Three-index conditions on a few orbitals: triplet OsC, (10e, 9o)

The bond length is set to 1.69 Å. H is the Coulomb Hamiltonian of 10 electrons in the 9 natural orbitals of a ³A₁ CASSCF/def2-SVP (core potential on Os) solution, with 6 inner orbitals (4 a₁, 1 b₁, 1 b₂) kept full. This finite model is defined by its integrals in double precision, and its lower bounds say nothing about the continuum.

Orbitals (C2v labels; main atomic weights):
1 (a₂): Os 5dδ
2 (a₁): σ; Os 5d 52%, C 2p 43%
3 (b₁), 4 (b₂): π; Os 5d 63%, C 2p 36%
5 (a₁): σ on Os; Os 6s 74%, Os 5d 14%
6 (a₁): Os 5dδ
7 (b₁), 8 (b₂): π*; C 2p 62%, Os 5d 36%
9 (a₁): σ*; C 2p 46%, Os 5d 27%

The determinant Φ with occupations |222211000⟩ and unpaired spins up lies at −127.5131 hartree. E is H's lowest triplet eigenvalue, in millihartree (mEh) from there, and −E will be called the correlation energy. On which orbitals must T1 and T2′ be imposed to mend the DQG lower bound?

Energy bounds are rounded outwards (lower ones down, upper ones up). The gaps and percentages that follow come from the printed numbers.

⟨H⟩ is linear in the one- and two-electron density matrices (the moments), so its minimum under conditions that every state obeys is a lower bound, here certified in interval arithmetic. The minimizing moments are called the optimum. With annihilators a, occupations n = a†a and their total N, ⟨B†B⟩ ≥ 0 for any linear combination B of monomials aa (D), a†a† (Q) or a†a (G). For aaa (T1) or a†aa (T2), the three-electron terms cancel in ⟨B†B + BB†⟩ ≥ 0. T2′ is ⟨B†B + CC†⟩ ≥ 0, where C is of type a†aa and B adds single annihilators to it. With S_z = S = 1, the sum rules are ⟨X(N↑ − 6)⟩ = ⟨X(N↓ − 4)⟩ = ⟨XS₊⟩ = 0 for X = 1 or a†a.

Full CI (1,856 ³A₁ functions) gives a state Ψ with the leading weights |222211000⟩ 0.870, |221111110⟩ 0.019, |220211200⟩ 0.017, |222011020⟩ 0.017, |211211101⟩ 0.015, |212111011⟩ 0.015 and occupations 1.996, 1.929, 1.907, 1.907, 1.004, 1.001, 0.095, 0.095, 0.068. Another triplet lies only about 2.5 mEh higher, so an optimum may resemble a mixture of states more than Ψ. Ψ proves E ≤ −157.531 and is numerically exact, so a lower bound's gap to that is its own slack. DQG gives E ≥ −171.49 in 2.2 s, a gap of 13.959 mEh, or 8.9% of the correlation energy.

Restricted to k orbitals, T1 and T2′ are matrices with one row for each operator, or C(2k,3) + 2k C(2k,2) + 2k rows. The DQG optimum, with (uncertified) occupations 1.797, 1.917, 1.888, 1.888, 1.032, 1.163, 0.118, 0.118, 0.078, violates them by over 10⁻⁵ on 4 of the 36 pairs, 34 of the 84 triples and 92 of the 126 quadruples of orbitals. An eigenvalue is the least value of a condition's mean square over B with coefficients of norm 1. Each line below adds the conditions on one of the most violated sets to DQG, or on all sets of a size at once, as separate matrices.
orbitals | rows | lowest eigenvalue | E ≥ | DQG gap closed
{1,6} | 32 | −0.0053 | −171.43 | 0.4%
{3,7} | 32 | −0.0018 | −171.48 | 0.1%
{2,5,9} | 116 | −0.0063 | −171.35 | 1.0%
{1,6,7} | 116 | −0.0056 | −171.42 | 0.5%
{1,6,8} | 116 | −0.0056 | −171.42 | 0.5%
{1,3,4,6} | 288 | −0.014 | −171.37 | 0.9%
{3,4,7,8} | 288 | −0.0078 | −171.28 | 1.5%
{1,6,7,8} | 288 | −0.0077 | −171.37 | 0.9%
{1,5,6,9} | 288 | −0.0068 | −171.39 | 0.7%
all pairs | 1152 | – | −171.42 | 0.5%

Now grow the best of those quadruples, 3, 4 [π] and 7, 8 [π*], by adding each time the orbital that exposes the lowest eigenvalue. The DQG optimum violates T1 on the set. Take B₁ = a₈↓a₈↑a₃↓ and B₂ = a₈↑a₇↓a₄↓ (braces are anticommutators).
rounded mean of | Ψ | DQG
{B₁†, B₁} = n₃↓n₈↑n₈↓ + (1−n₃↓)(1−n₈↑)(1−n₈↓) = 1 − n₃↓ − n₈↑ − n₈↓ + n₃↓n₈↑ + n₃↓n₈↓ + n₈↑n₈↓ | 0.0532 | 0.0597
{B₂†, B₂} = n₄↓n₇↓n₈↑ + (1−n₄↓)(1−n₇↓)(1−n₈↑) | 0.0258 | 0.0214
{B₁†, B₂} = −[n₈↑ + (1−n₈↑)]a†₃↓a†₈↓a₇↓a₄↓ = −a†₃↓a†₈↓a₇↓a₄↓ | 0.0334 | 0.0393
In the last column the cross term's size exceeds the Cauchy–Schwarz limit √(0.0597×0.0214) = 0.0357. For B = B₁ − 2B₂, ⟨B†B + BB†⟩ = 0.0597 + 4×0.0214 − 4×0.0393 = −0.0119, against 0.0228 in Ψ.
The DQG optimum violates T2′ on the set. Take B₁ = a†₃↑a₈↓a₄↑ and B₂ = a†₃↓a₈↓a₄↓.
rounded mean of | Ψ | DQG
{B₁†, B₁} = (1−n₃↑)n₄↑n₈↓ + n₃↑(1−n₄↑)(1−n₈↓) = n₃↑ − n₃↑n₄↑ − n₃↑n₈↓ + n₄↑n₈↓ | 0.025 | 0.023
{B₂†, B₂} = (1−n₃↓)n₄↓n₈↓ + n₃↓(1−n₄↓)(1−n₈↓) | 0.009 | 0.002
{B₁†, B₂} = −[n₈↓ + (1−n₈↓)]a†₃↓a†₄↑a₄↓a₃↑ = −a†₃↓a†₄↑a₄↓a₃↑ | 0.006 | 0.012
In the last column the cross term's size exceeds the Cauchy–Schwarz limit √(0.023×0.002) = 0.007. For B = B₁ − 2B₂, ⟨B†B + BB†⟩ = 0.023 + 4×0.002 − 4×0.012 = −0.017, against 0.037 in Ψ. With 288 rows on {3,4,7,8} (2.5 s), E ≥ −171.28: 1.5% of the DQG gap is closed.

Adding orbital 1, 2, 5, 6 or 9 would expose an eigenvalue of −0.0042, −0.0011, −0.00050, −0.0021 or −0.0015, so 1 [Os 5dδ] is next. The previous optimum violates T1 on the enlarged set. Take B₁ = a₇↓a₁↓a₁↑, B₂ = a₇↓a₇↑a₃↓ and B₃ = a₇↓a₃↓a₃↑.
rounded mean of | Ψ | optimum
{B₁†, B₁} = n₁↑n₁↓n₇↓ + (1−n₁↑)(1−n₁↓)(1−n₇↓) = 1 − n₁↑ − n₁↓ − n₇↓ + n₁↑n₁↓ + n₁↑n₇↓ + n₁↓n₇↓ | 0.0455 | 0.0266
{B₂†, B₂} = n₃↓n₇↑n₇↓ + (1−n₃↓)(1−n₇↑)(1−n₇↓) | 0.0023 | 0.0016
{B₃†, B₃} = n₃↑n₃↓n₇↓ + (1−n₃↑)(1−n₃↓)(1−n₇↓) | 0.0021 | 0.0011
{B₁†, B₂} = [n₇↓ + (1−n₇↓)]a†₁↑a†₁↓a₇↑a₃↓ = a†₁↑a†₁↓a₇↑a₃↓ | 0.0014 | 0.0036
{B₁†, B₃} = [n₇↓ + (1−n₇↓)]a†₁↑a†₁↓a₃↓a₃↑ = a†₁↑a†₁↓a₃↓a₃↑ | 0.0024 | 0.0051
{B₂†, B₃} = −[n₃↓n₇↓ − (1−n₃↓)(1−n₇↓)]a†₇↑a₃↑ = (1 − n₃↓ − n₇↓)a†₇↑a₃↑ | 0.0000 | −0.0007
For B = B₁ − 2B₂ − 3B₃, the last column gives ⟨B†B + BB†⟩ = 0.0266 + 4×0.0016 + 9×0.0011 − 4×0.0036 − 6×0.0051 − 12×0.0007 = −0.0105, against 0.0536 in Ψ.
The previous optimum violates T2′ on the enlarged set. Take B₁ = a†₁↓a₇↓a₇↑, B₂ = a†₁↓a₃↓a₃↑, B₃ = a†₁↓a₇↓a₃↑ and B₄ = a†₁↓a₇↑a₃↓.
rounded mean of | Ψ | optimum
{B₁†, B₁} = (1−n₁↓)n₇↑n₇↓ + n₁↓(1−n₇↑)(1−n₇↓) = n₁↓ − n₁↓n₇↑ − n₁↓n₇↓ + n₇↑n₇↓ | 0.9273 | 0.7790
{B₂†, B₂} = (1−n₁↓)n₃↑n₃↓ + n₁↓(1−n₃↑)(1−n₃↓) | 0.0239 | 0.1647
{B₃†, B₃} = (1−n₁↓)n₃↑n₇↓ + n₁↓(1−n₃↑)(1−n₇↓) | 0.0204 | 0.0297
{B₄†, B₄} = (1−n₁↓)n₃↓n₇↑ + n₁↓(1−n₃↓)(1−n₇↑) | 0.0222 | 0.0118
{B₁†, B₂} = [(1−n₁↓) + n₁↓]a†₇↑a†₇↓a₃↓a₃↑ = a†₇↑a†₇↓a₃↓a₃↑ | −0.1373 | −0.1537
{B₁†, B₃} = [(1−n₁↓)n₇↓ − n₁↓(1−n₇↓)]a†₇↑a₃↑ = −(n₁↓ − n₇↓)a†₇↑a₃↑ | −0.0396 | −0.0294
{B₁†, B₄} = −[(1−n₁↓)n₇↑ − n₁↓(1−n₇↑)]a†₇↓a₃↓ = (n₁↓ − n₇↑)a†₇↓a₃↓ | −0.0450 | −0.0437
{B₂†, B₃} = [(1−n₁↓)n₃↑ − n₁↓(1−n₃↑)]a†₃↓a₇↓ = −(n₁↓ − n₃↑)a†₃↓a₇↓ | 0.0041 | −0.0021
{B₂†, B₄} = −[(1−n₁↓)n₃↓ − n₁↓(1−n₃↓)]a†₃↑a₇↑ = (n₁↓ − n₃↓)a†₃↑a₇↑ | 0.0087 | −0.0031
{B₃†, B₄} = [(1−n₁↓) + n₁↓]a†₃↑a†₇↓a₇↑a₃↓ = a†₃↑a†₇↓a₇↑a₃↓ | −0.0145 | −0.0137
For B = B₁ + B₂ + 5B₃ + 9B₄, the last column gives ⟨B†B + BB†⟩ = 0.7790 + 0.1647 + 25×0.0297 + 81×0.0118 − 2×0.1537 − 10×0.0294 − 18×0.0437 − 10×0.0021 − 18×0.0031 − 90×0.0137 = −0.0558, against 0.6714 in Ψ. With 580 rows on {1,3,4,7,8} (2.7 s), E ≥ −171.21: 2.0% of the DQG gap is closed.

Adding orbital 2, 5, 6 or 9 would expose an eigenvalue of −0.0027, −0.0087, −0.026 or −0.0057, so 6 [Os 5dδ] is next. The previous optimum violates T1 on the enlarged set. For B = a₆↓a₆↑a₁↓, {B†, B} = n₁↓n₆↑n₆↓ + (1−n₁↓)(1−n₆↑)(1−n₆↓) = 1 − n₁↓ − n₆↑ − n₆↓ + n₁↓n₆↑ + n₁↓n₆↓ + n₆↑n₆↓ has the mean 0.001 in Ψ, but −0.005 in that optimum.
The previous optimum violates T2′ on the enlarged set. Take B₁ = a†₄↑a₄↓a₃↓, B₂ = a†₄↑a₆↓a₁↓ and B₃ = a†₈↑a₆↓a₁↓, with {B₁†, B₃} = 0.
rounded mean of | Ψ | optimum
{B₁†, B₁} = n₃↓(1−n₄↑)n₄↓ + (1−n₃↓)n₄↑(1−n₄↓) = n₄↑ − n₃↓n₄↑ + n₃↓n₄↓ − n₄↑n₄↓ | 0.0158 | 0.0208
{B₂†, B₂} = n₁↓(1−n₄↑)n₆↓ + (1−n₁↓)n₄↑(1−n₆↓) | 0.0015 | 0.0150
{B₃†, B₃} = n₁↓n₆↓(1−n₈↑) + (1−n₁↓)(1−n₆↓)n₈↑ | 0.0053 | 0.0015
{B₁†, B₂} = [(1−n₄↑) + n₄↑]a†₃↓a†₄↓a₆↓a₁↓ = a†₃↓a†₄↓a₆↓a₁↓ | 0.0000 | −0.0142
{B₂†, B₃} = −[n₁↓n₆↓ − (1−n₁↓)(1−n₆↓)]a†₈↑a₄↑ = (1 − n₁↓ − n₆↓)a†₈↑a₄↑ | 0.0000 | 0.0048
For B = B₁ + B₂ − 2B₃, the last column gives ⟨B†B + BB†⟩ = 0.0208 + 0.0150 + 4×0.0015 − 2×0.0142 − 4×0.0048 = −0.0058, against 0.0385 in Ψ. With 1,024 rows on {1,3,4,6,7,8} (3.7 s), E ≥ −170.13: 9.7% of the DQG gap is closed.

Adding orbital 2, 5 or 9 would expose an eigenvalue of −0.014, −0.015 or −0.012, so 5 [σ on Os] is next. With 1,652 rows on {1,3,4,5,6,7,8} (6.2 s), E ≥ −168.91: 18% of the DQG gap is closed.

Adding orbital 2 or 9 would expose an eigenvalue of −0.016 or −0.014, so 2 [σ] is next. With 2,496 rows on {1,2,3,4,5,6,7,8} (12 s), E ≥ −167.38: 29% of the DQG gap is closed.

Orbital 9 [σ*] comes last. With 3,588 rows on {1,2,3,4,5,6,7,8,9} (24 s), E ≥ −159.390: 87% of the DQG gap is closed, and 1.859 mEh (1.2% of the correlation energy) is left.